Two electrons in a double well, in one dimension

Two electrons (ħ = m = 1) move in the continuum on the whole line, in the potential v(x) = −4 exp(−(x + 1)²/0.5625) − 4 exp(−(x − 1)²/0.5625). They have the softened Coulomb repulsion w(r) = 1/√(r² + 0.25). E is the lowest singlet, and E′ the lowest triplet.

Bounds, including those on v, orbital energies and Onsager's cost, are rounded outwards (lower ones down, upper ones up). Gaps come from the printed numbers.

Cutting the line at ±5 with Neumann conditions can only lower E, and v ≥ −0.001 outside. With one or two electrons out there, their repulsion dropped and the rest bounded as below, the energy is at least −2.669 − 0.001 = −2.670 or −2 × 0.001 = −0.002. So a lower bound for |x| < 5 holds on the whole line, up to −2.670.

Inside the cuts, orbitals 1 to 3 have energies of at least −2.669, −2.311, −0.457. Dropping w gives E ≥ −2 × 2.669 = −5.338.

Onsager: w is positive definite, so the two electrons with countercharges 0.8 and 0.8 at −1 and 1 have energy ≥ 0, self-terms included. In place of their repulsion, v gains 0.8w(|x + 1|) + 0.8w(|x − 1|), at a cost of ½(2 + 0.8² + 0.8²)w(0) + 0.64w(2) ≤ 3.591. The new levels inside the cuts give E ≥ −2 × 0.977 − 3.591 = −5.545, worse than dropping w.

A preliminary trial state gives E ≤ −4.54. Bazley's inequality w ≥ P[P(w + c)⁻¹P]⁻¹P − c holds for any projection P and shift c > 0. If P keeps the orbital products with energy under the cutoff −4.54 + c, all others stay at or above −4.54, and a finite matrix gives the bound. For the orbitals (1,1) alone, ⟨w⟩ ≈ 1.033 would become 1/0.3399 − 2 ≈ 0.942 at c = 2. The cutoff −2.54 keeps six singlets and gives −4.549. The best trial state's main configurations in the first eight orbitals have these uncertified weights.
orbitals | energy | in that matrix's lowest state | in the best trial state
(1,1) | −2 × 2.669 = −5.338 | 0.7963 | 0.7920
(2,2) | −2 × 2.311 = −4.622 | 0.1963 | 0.1999
(1,3) | −2.669 − 0.457 = −3.126 | 0.0074 | 0.0077
(3,3) | −2 × 0.457 = −0.914 | left out | 0.0003
all others | – | under 0.0005 | 0.0001

Rayleigh–Ritz with walls at ±5 gives upper bounds, and gaps are relative to w's effect, 0.792.
c | cutoff | Neumann states | lower | upper | gap | time
2 | −2.54 | 6 | −4.5481 | −4.5441 | 0.51% | 60 ms
5 | 0.46 | 25 | −4.54660 | −4.54597 | 0.080% | 80 ms
10 | 5.46 | 72 | −4.54642 | −4.54630 | 0.015% | 90 ms
30 | 25.46 | 241 | −4.5463833 | −4.5463770 | 0.00080% | 0.20 s
So −4.5463833 ≤ E ≤ −4.5463770. The trial state has ⟨w⟩ ≈ 0.628 and largest natural occupations 1.599, 0.400, 0.001, under 0.001, with 1.00 and 1.00 electrons nearest to x = −1 and 1.

The same method encloses the other state.
state | bound without w (inside the cuts) | main orbitals and weight | lower | upper | minus E
lowest triplet | −4.980 | (1,2), 99% | −4.4470192 | −4.4470139 | [0.0993578, 0.0993694]

Other repulsions give:
w | E | E′ − E
0.1/√(r² + 0.25) | [−5.23667, −5.23666] | [0.31197, 0.31199]
0.25/√(r² + 0.25) | [−5.09721, −5.09720] | [0.25376, 0.25378]
0.5/√(r² + 0.25) | [−4.89098, −4.89097] | [0.18143, 0.18145]
1.5/√(r² + 0.25) | [−4.25033, −4.25031] | [0.05941, 0.05945]